A sum of squares for an Anderson impurity model on an open chain of five sites

The operator cᵢσ removes an electron of spin σ, with nᵢσ = c†ᵢσcᵢσ and nᵢ = nᵢ↑ + nᵢ↓. Summing over both spins, over all sites and over the bonds 1–2, 2–3, 3–4, 4–5, H = −Σ t(c†ᵢσcⱼσ + h.c.) + Σ U nᵢ↑nᵢ↓ + Σ ε nᵢ. There are N particles. Enclose the lowest eigenvalue E₀ for
  t = 1; U = 8 on site 2 and 0 elsewhere; ε = −5 on site 2 and 0 elsewhere; N = 4

Bounds are rounded outwards (lower ones down, upper ones up). Unless stated otherwise, percentages come from the rounded numbers as printed.

The aim is to write the energy as a constant plus squares A†A, whose means cannot be negative. H is unchanged by complex conjugation and ↑ ↔ ↓. Average the ground state over the group that these generate, and write ≃ between operators that then have equal means. Then H ≃ −10n₂↑ − 4c†₁↑c₂↑ − 4c†₂↑c₃↑ − 4c†₃↑c₄↑ − 4c†₄↑c₅↑ + 8n₂↑n₂↓. Take
  A₁ = 4c₁↑ − 3c₂↑ + 4c₃↑ − 8n₂↓c₂↑
    A₁†A₁ = 16n₁↑ + 9n₂↑ + 16n₃↑ + 112n₂↑n₂↓ − (12c†₁↑c₂↑ − 16c†₁↑c₃↑ + 12c†₂↑c₃↑ + 32n₂↓c†₁↑c₂↑ + 32n₂↓c†₂↑c₃↑ + h.c.) ≃ 16n₁↑ + 9n₂↑ + 16n₃↑ − 24c†₁↑c₂↑ + 32c†₁↑c₃↑ − 24c†₂↑c₃↑ + 112n₂↑n₂↓ − 64n₂↑c†₁↓c₂↓ − 64n₂↑c†₂↓c₃↓
  A₂ = c†₁↑ + 3c†₂↑ + c†₃↑ − 2n₂↓c†₂↑
    A₂†A₂ = 11 − n₁↑ − 9n₂↑ − 8n₂↓ − n₃↑ + 8n₂↑n₂↓ − (3c†₁↑c₂↑ + c†₁↑c₃↑ + 3c†₂↑c₃↑ − 2n₂↓c†₁↑c₂↑ − 2n₂↓c†₂↑c₃↑ + h.c.) ≃ 11 − n₁↑ − 17n₂↑ − n₃↑ − 6c†₁↑c₂↑ − 2c†₁↑c₃↑ − 6c†₂↑c₃↑ + 8n₂↑n₂↓ + 4n₂↑c†₁↓c₂↓ + 4n₂↑c†₂↓c₃↓
  A₃ = 7 + 3n₃↓ − 4n₅↓ − 6c†₃↓c₄↓ − 8c†₄↓c₅↓ (a G condition, as squares of one-body operators are called)
    A₃†A₃ = 49 + 51n₃↓ + 36n₄↓ + 24n₅↓ − 36n₃↓n₄↓ − 24n₃↓n₅↓ − 64n₄↓n₅↓ − (60c†₃↓c₄↓ + 56c†₄↓c₅↓ + 24n₃↓c†₄↓c₅↓ − 24n₅↓c†₃↓c₄↓ + h.c.) ≃ 49 + 51n₃↑ + 36n₄↑ + 24n₅↑ − 120c†₃↑c₄↑ − 112c†₄↑c₅↑ − 36n₃↑n₄↑ − 24n₃↑n₅↑ − 64n₄↑n₅↑ − 48n₃↑c†₄↑c₅↑ + 48n₅↑c†₃↑c₄↑
  A₄ = 7 − 4n₃↑ + 3n₅↑ − 8c†₄↑c₃↑ − 6c†₅↑c₄↑ (a G condition)
    A₄†A₄ = 49 + 24n₃↑ + 36n₄↑ + 51n₅↑ − 64n₃↑n₄↑ − 24n₃↑n₅↑ − 36n₄↑n₅↑ − (56c†₃↑c₄↑ + 60c†₄↑c₅↑ − 24n₃↑c†₄↑c₅↑ + 24n₅↑c†₃↑c₄↑ + h.c.) ≃ 49 + 24n₃↑ + 36n₄↑ + 51n₅↑ − 112c†₃↑c₄↑ − 120c†₄↑c₅↑ − 64n₃↑n₄↑ − 24n₃↑n₅↑ − 36n₄↑n₅↑ + 48n₃↑c†₄↑c₅↑ − 48n₅↑c†₃↑c₄↑
  (Σn − 4) ≃ −4 + 2n₁↑ + 2n₂↑ + 2n₃↑ + 2n₄↑ + 2n₅↑, whose mean is 0
Let W = 2A₁†A₁ + 32A₂†A₂ + A₃†A₃ + A₄†A₄ − 37(Σn − 4), and compare it with the energy term by term:
operator | coefficient in W | in 60H
c†₁↑c₂↑ | 2·(−24) + 32·(−6) = −240 | −240
c†₂↑c₃↑ | 2·(−24) + 32·(−6) = −240 | −240
c†₃↑c₄↑ | −120 − 112 = −232 | −240
c†₄↑c₅↑ | −112 − 120 = −232 | −240
n₂↑n₂↓ | 2·112 + 32·8 = 480 | 480
n₂↑ | 2·9 + 32·(−17) − 37·2 = −600 | −600
n₁↑ | 2·16 + 32·(−1) − 37·2 = −74 | 0
c†₁↑c₃↑ | 2·32 + 32·(−2) = 0 | 0
n₂↑c†₁↓c₂↓ | 2·(−64) + 32·4 = 0 | 0
n₃↑ | 2·16 + 32·(−1) + 51 + 24 − 37·2 = 1 | 0
n₂↑c†₂↓c₃↓ | 2·(−64) + 32·4 = 0 | 0
n₅↑ | 24 + 51 − 37·2 = 1 | 0
n₃↑n₅↑ | −24 − 24 = −48 | 0
n₃↑c†₄↑c₅↑ | −48 + 48 = 0 | 0
n₅↑c†₃↑c₄↑ | 48 − 48 = 0 | 0
n₄↑ | 36 + 36 − 37·2 = −2 | 0
n₃↑n₄↑ | −36 − 64 = −100 | 0
n₄↑n₅↑ | −64 − 36 = −100 | 0
1 | 32·11 + 49 + 49 − 37·(−4) = 598 | 0
So 60H ≃ W − 598 + 74n₁↑ − n₃↑ + 2n₄↑ − n₅↑ − 8c†₃↑c₄↑ − 8c†₄↑c₅↑ + 100n₃↑n₄↑ + 48n₃↑n₅↑ + 100n₄↑n₅↑. As ⟨W⟩ ≥ 0 and products of n's have means in [0, 1] and the other terms in [−½, ½], E₀ ≥ (−598 − 1 − 1 − 4 − 4)/60 = −152/15 ≥ −10.1334.

For an upper bound, take the product (unnormalized; a ket lists its sites' occupations 0, ↑, ↓ or 2, and its own creation operators stand in the order of those sites, ↑ before ↓):
  2|20⟩ + 6|↑↓⟩ − 6|↓↑⟩ + 3|02⟩ on sites 1 and 2, with ⟨c†₁↑c₂↑⟩ = ⟨c†₁↓c₂↓⟩ = 6/17, ⟨n₂↑n₂↓⟩ = 9/85, ⟨n₂↑⟩ = ⟨n₂↓⟩ = 9/17
  2|200⟩ + 3|↑↓0⟩ + 2|↑0↓⟩ − 3|↓↑0⟩ − 2|↓0↑⟩ + 4|020⟩ + 3|0↑↓⟩ − 3|0↓↑⟩ + 2|002⟩ on sites 3, 4 and 5, with ⟨c†₃↑c₄↑⟩ = ⟨c†₃↓c₄↓⟩ = ⟨c†₄↑c₅↑⟩ = ⟨c†₄↓c₅↓⟩ = 6/17
The blocks are created one after another. Between two of them, hopping has mean 0, and densities are independent. This gives −12·(6/17) = −72/17 from the hopping, 8·(9/85) = 72/85 from the interaction and −10·(9/17) = −90/17 from the site terms. So ⟨H⟩ = −738/85 ≤ −8.6823.

Hence −10.1334 ≤ E₀ ≤ −8.6823, a gap of 34% of the energy that the trial state gains by hopping (4.235). Numerically (uncertified) E₀ ≈ −9.1670, so the lower bound has 67% of the slack. Of the unrounded lower bound's slack in the ground state, in shares rounded to add up, the squares in turn hold 8%, 5%, 8%, 11%, and the leftover terms 68%.